A quantum dot of 24 unit cubes in three layers

Layer 1:
· · A · ·
· B C D E
F G H I ·
· J K · ·

Layer 2:
· · L · M
N O P Q R
S T U V ·
W · · · ·

Layer 3:
· · · · ·
· X · · ·
· · · · ·
· · · · ·

Layers are stacked along z, with x to the right and y up the page. Bound the lowest eigenvalue λ of the continuum −∇² in the union of A to X, with ψ = 0 on its surface. How much does λ rise when one cube is removed?

Bounds, including those on each rise, are rounded outwards (lower ones down, upper ones up). Gaps and rises come from the printed bounds.

Enlarging the dot lowers λ, so the enclosing 5×4×3 box gives λ ≥ π²(1/25 + 1/16 + 1/9) ≥ 2.108. The ball of the same volume 24, with a radius just under 1.7895, lies lower too (Faber–Krahn), so λ ≥ π²/1.7895² ≥ 3.082. Along a wall-to-wall chord of length ℓ, the kinetic energy is at least π²/ℓ² per unit probability. Summed over the axis-parallel chords through a point, 1/ℓ² is 1/16 + 1/9 + 1/9 = 41/144 in B; 1/16 + 1/16 + 1/4 = 3/8 in C and H; 1/25 + 1/9 + 1/4 = 361/900 in O and P; 1/16 + 1/9 + 1/4 = 61/144 in G, S and U; 1/25 + 1/4 + 1/4 = 27/50 in Q and R; 1/16 + 1/4 + 1/4 = 9/16 in D, I, T and V; and no less in A, E, F, J, K, L, M, N, W and X. So λ ≥ 41π²/144 ≥ 2.810.

A plane section, which costs at least its own lowest level (certified separately), can replace two of the chords. Each cube then pays for its section and for the chord normal to it.

normal | sections and their lower bounds | a cheapest cube | λ ≥
x | ACHKLPU 3.49; BGJOTX 4.48; DIQV 4.93; FNSW 8.10; EMR 9.58 | P: 3.49 + π²/25 | 3.88
y | BCDENOPQRX 2.99; FGHISTUV 3.08; AL, JK 12.33; M, W 19.73 | C: 2.99 + π²/16 | 3.60
z | ABCDEFGHIJK 2.42; LMNOPQRSTUVW 2.82; X 19.73 | B: 2.42 + π²/9 | 3.51

The inscribed 3×2×2 box BCDGHIOPQTUV gives λ ≤ 11π²/18 ≤ 6.032. A better trial state mixes the normalized ground states of four boxes, each extended by zero: u₁ on BCDGHIOPQTUV (3×2×2, level 6.032), u₂ on BCDEOPQR (4×1×2, level 12.96), u₃ on ACHLPU (1×3×2, level 13.44) and u₄ on BCGHJK (2×3×1, level 13.44). Where they overlap, (∫uᵢuⱼ, ∫∇uᵢ·∇uⱼ) is (0.534, 2.97) for u₁u₂; (0.580, 2.71) for u₁u₃; (0.394, 1.84) for u₁u₄; (0.415, 1.74) for u₂u₃; (0.129, 0.540) for u₂u₄; (0.219, 1.11) for u₃u₄. These are rounded to the safe side, and ψ = 20u₁ + u₂ + 2u₃ + u₄ has ∫ψ² ≥ 492.314 and ∫|∇ψ|² ≤ 2914.64, so λ ≤ 5.921.

Hersch's method gives each shared face its own number p, and adds p∫ψ² over that face to the energy on one side and −p∫ψ² on the other, which changes nothing in total. Each cube then separates into intervals with these Robin coefficients at their ends (∞ at walls), and λ is at least the lowest cube's level. The table gives each interval's two coefficients and its ground state, with rounded constants and coordinates measured within the cube, and adds up the exact levels, each rounded down.

cube | x ends: ground state | y | z | level ≥
A | (∞, ∞): sin(πx) | (−2.7, ∞): sinh(2.67(1−y)) | (∞, 0): sin(πz/2) | 9.86 − 7.16 + 2.46 = 5.16
B | (∞, −0.6): sin(1.05x) | (−0.2, ∞): sin(1.43(1−y)) | (∞, −0.2): sin(1.43z) | 1.10 + 2.05 + 2.05 = 5.20
C | (0.6, 0.9): cos(1.15x − 0.48) | (0.1, 2.7): sin(1.23(1−y) + 0.43) | (∞, −0.1): sin(1.50z) | 1.31 + 1.50 + 2.26 = 5.07
D | (−0.9, 2.5): sinh(0.654(1−x) + 0.27) | (0.2, ∞): sin(1.69(1−y)) | (∞, 0.1): sin(1.63z) | −0.43 + 2.85 + 2.66 = 5.08
E | (−2.5, ∞): sinh(2.46(1−x)) | (∞, ∞): sin(πy) | (∞, −0.4): sin(1.26z) | −6.08 + 9.86 + 1.59 = 5.37
F | (∞, −2.3): sinh(2.25x) | (∞, ∞): sin(πy) | (∞, −0.9): sin(0.542z) | −5.06 + 9.86 + 0.29 = 5.09
G | (2.3, −0.2): sin(0.969x + 0.40) | (2.6, 0.2): sin(1.27y + 0.45) | (∞, 0.1): sin(1.63z) | 0.93 + 1.61 + 2.66 = 5.20
H | (0.2, 0.8): cos(0.926x − 0.21) | (2.8, −0.1): sin(1.10y + 0.38) | (∞, 0.3): sin(1.74z) | 0.85 + 1.22 + 3.03 = 5.10
I | (−0.8, ∞): sin(0.759(1−x)) | (∞, −0.2): sin(1.43y) | (∞, 0): sin(πz/2) | 0.57 + 2.05 + 2.46 = 5.08
J | (∞, −0.3): sin(1.35x) | (∞, −2.6): sinh(2.57y) | (∞, ∞): sin(πz) | 1.82 − 6.61 + 9.86 = 5.07
K | (0.3, ∞): sin(1.74(1−x)) | (∞, −2.8): sinh(2.78y) | (∞, ∞): sin(πz) | 3.03 − 7.72 + 9.86 = 5.17
L | (∞, ∞): sin(πx) | (−2.7, ∞): sinh(2.67(1−y)) | (0, ∞): cos(πz/2) | 9.86 − 7.16 + 2.46 = 5.16
M | (∞, ∞): sin(πx) | (−3.8, ∞): sinh(3.80(1−y)) | (∞, ∞): sin(πz) | 9.86 − 14.42 + 9.86 = 5.30
N | (∞, −2.4): sinh(2.36x) | (−0.7, ∞): sin(0.921(1−y)) | (∞, ∞): sin(πz) | −5.56 + 0.84 + 9.86 = 5.14
O | (2.4, −0.4): sin(0.783x + 0.32) | (0.1, ∞): sin(1.63(1−y)) | (0.2, 3.8): sin(1.37(1−z) + 0.35) | 0.61 + 2.66 + 1.87 = 5.14
P | (0.4, 0.8): cos(1.03x − 0.37) | (0, 2.7): cos(1.16y) | (0.1, ∞): sin(1.63(1−z)) | 1.06 + 1.35 + 2.66 = 5.07
Q | (−0.8, 2.2): sinh(0.497(1−x) + 0.23) | (0.3, ∞): sin(1.74(1−y)) | (−0.1, ∞): sin(1.50(1−z)) | −0.25 + 3.03 + 2.26 = 5.04
R | (−2.2, ∞): sinh(2.14(1−x)) | (∞, 3.8): sin(2.55y) | (0.4, ∞): sin(1.79(1−z)) | −4.58 + 6.50 + 3.20 = 5.12
S | (∞, −1.4): sinh(1.14x) | (3.8, 0.7): sin(1.59y + 0.40) | (0.9, ∞): sin(1.99(1−z)) | −1.31 + 2.52 + 3.97 = 5.18
T | (1.4, −0.2): sin(0.805x + 0.52) | (∞, −0.1): sin(1.50y) | (−0.1, ∞): sin(1.50(1−z)) | 0.64 + 2.26 + 2.26 = 5.16
U | (0.2, 0.7): cos(0.889x − 0.22) | (∞, 0): sin(πy/2) | (−0.3, ∞): sin(1.35(1−z)) | 0.78 + 2.46 + 1.82 = 5.06
V | (−0.7, ∞): sin(0.921(1−x)) | (∞, −0.3): sin(1.35y) | (0, ∞): cos(πz/2) | 0.84 + 1.82 + 2.46 = 5.12
W | (∞, ∞): sin(πx) | (∞, −3.8): sinh(3.80y) | (∞, ∞): sin(πz) | 9.86 − 14.42 + 9.86 = 5.30
X | (∞, ∞): sin(πx) | (∞, ∞): sin(πy) | (−3.8, ∞): sinh(3.80(1−z)) | 9.86 + 9.86 − 14.42 = 5.30

Hence λ ≥ 5.04, set by Q, which beats the planes' 3.88. Subdividing tightens this. Each row below uses the optimal p on its grid for the lower bound, and Rayleigh–Ritz with piecewise triquadratic functions for the upper one. Graded parts grow as 1:3:5 from both ends.

parts per side | numbers p | functions | lower | upper | gap/upper | time
1 | 37 | 79 | 5.12 | 5.53 | 7.4% | 10 ms
2 equal | 436 | 1031 | 5.22 | 5.46 | 4.4% | 70 ms
4 equal | 4048 | 10159 | 5.31 | 5.43 | 2.2% | 1.1 s
4 graded | 4048 | 10159 | 5.348 | 5.422 | 1.4% | 1.3 s
6 graded | 14292 | 36599 | 5.379 | 5.417 | 0.70% | 13 s

Removing a cube can only raise λ. The same method encloses the new level, here for seven of the cubes, favouring the well-occupied ones, beside the (uncertified) probability that each held before. Rises are measured from [5.379, 5.417].

removed | probability | lower | upper | rise
B | 5.2% | 6.31 | 6.44 | 16% to 20%
C | 15% | 7.88 | 8.19 | 45% to 53%
H | 14% | 7.81 | 8.13 | 44% to 52%
O, which cuts off X | 6.5% | 6.31 | 6.43 | 16% to 20%
P | 15% | 7.92 | 8.22 | 46% to 53%
Q | 4.4% | 6.01 | 6.15 | 10% to 15%
U | 12% | 7.85 | 8.19 | 44% to 53%